Inner projections for Hooke's atom

Two electrons in ℝ³ have H = ½(p₁² + p₂² + r₁² + r₂²) + V in oscillator units, with V = 1/r at distance r. In atomic units that is ω = 1. E is the lowest level with relative angular momentum 4 (a singlet) and an unexcited centre of mass.

Bounds are rounded outwards (lower ones down, upper ones up). Gaps come from the printed numbers.

Write the state as f(r) times the free r⁴ exp(−r²/4). On f, H = 7 + K + V, and means ⟨…⟩ have the weight r¹⁰ exp(−r²/2). Here Krᵏ = k rᵏ − k(k + 9) rᵏ⁻², so Kr = −10/r + r and Kr² = −22 + 2r². Its levels are 0, 2, 4, … ⟨Krᵏ⟩ = 0 and ⟨r⟩ = μ = (256/63)√(2/π) ≈ 3.242198 give ⟨r⁻¹⟩ = (1/10)μ, ⟨r²⟩ = 11, ⟨r³⟩ = 12μ, ⟨r⁴⟩ = 143 and ⟨r⁵⟩ = 168μ.

Schwarz's inequality gives V ≥ |g⟩⟨g|/⟨g²/V⟩ for any g. Choosing g = (K − ε)f makes this weaker repulsion solvable: it lifts as many of K's levels above ε as the quadratic form G = ⟨fg⟩ + ⟨g²/V⟩ has negative directions. Try f = 1 + (1/10)r, with Kf = −1/r + (1/10)r and 1/V = r:
⟨f²⟩ = ⟨1 + (1/5)r + (1/100)r²⟩ = 1 + (1/5)μ + 11/100 = 111/100 + (1/5)μ
⟨f Kf⟩ = ⟨−1/r − 1/10 + (1/10)r + (1/100)r²⟩ = −(1/10)μ − 1/10 + (1/10)μ + 11/100 = 1/100
⟨rf²⟩ = ⟨r + (1/5)r² + (1/100)r³⟩ = μ + 11/5 + (3/25)μ = 11/5 + (28/25)μ
⟨rf Kf⟩ = ⟨−1 − (1/10)r + (1/10)r² + (1/100)r³⟩ = −1 − (1/10)μ + 11/10 + (3/25)μ = 1/10 + (1/50)μ
⟨r(Kf)²⟩ = ⟨1/r − (1/5)r + (1/100)r³⟩ = (1/10)μ − (1/5)μ + (3/25)μ = (1/50)μ.
So G ≈ 0.074844 − 2.0881ε + 5.8313ε², negative from 0.040 to 0.318. Hence E − 7 ≥ 0.317. This f has the exact cusp, so (K + V)f = 1/10 + (1/10)r, with mean 0.32224 and variance 0.00128. Temple's bound with the free level 2 is 0.321.

At ε = 0.321, one level must be lifted:
f = 1 + 0.083r − 0.0032r²
g = −0.83/r − 0.2506 + 0.056357r − 0.0053728r²
⟨fg⟩ ≈ ⟨−0.83/r − 0.31949 + 0.0382132r + 0.000106751r² − 0.000626285r³ + 0.000017193r⁴⟩ ≈ −0.48543
⟨g²/V⟩ ≈ ⟨0.6889/r + 0.415996 − 0.0307523r − 0.0193273r² + 0.00586896r³ − 0.00060559r⁴ + 0.000028867r⁵⟩ ≈ 0.48451.
G ≈ −0.00092 < 0, so E − 7 ≥ 0.321. Bazley's projection on 1, 2, 4, 8 and 16 of K's eigenfunctions gives 0.308, 0.3194, 0.32137, 0.321593 and 0.32160844.

Building f from the first n of 1, r, r², …, with Rayleigh–Ritz in the same, encloses E − 7. Gaps are relative to V's shift of this level, about 0.322.
n | lower | upper | gap | time
2 | 0.32144 | 0.32163 | 0.059% | 6 ms
3 | 0.3216054 | 0.3216095 | 0.0013% | 9 ms
4 | 0.32160914 | 0.32160928 | 4.3×10⁻⁵% | 9 ms
6 | 0.32160926852 | 0.32160926878 | 8.1×10⁻⁸% | 20 ms
So 7.32160926852 ≤ E ≤ 7.32160926878.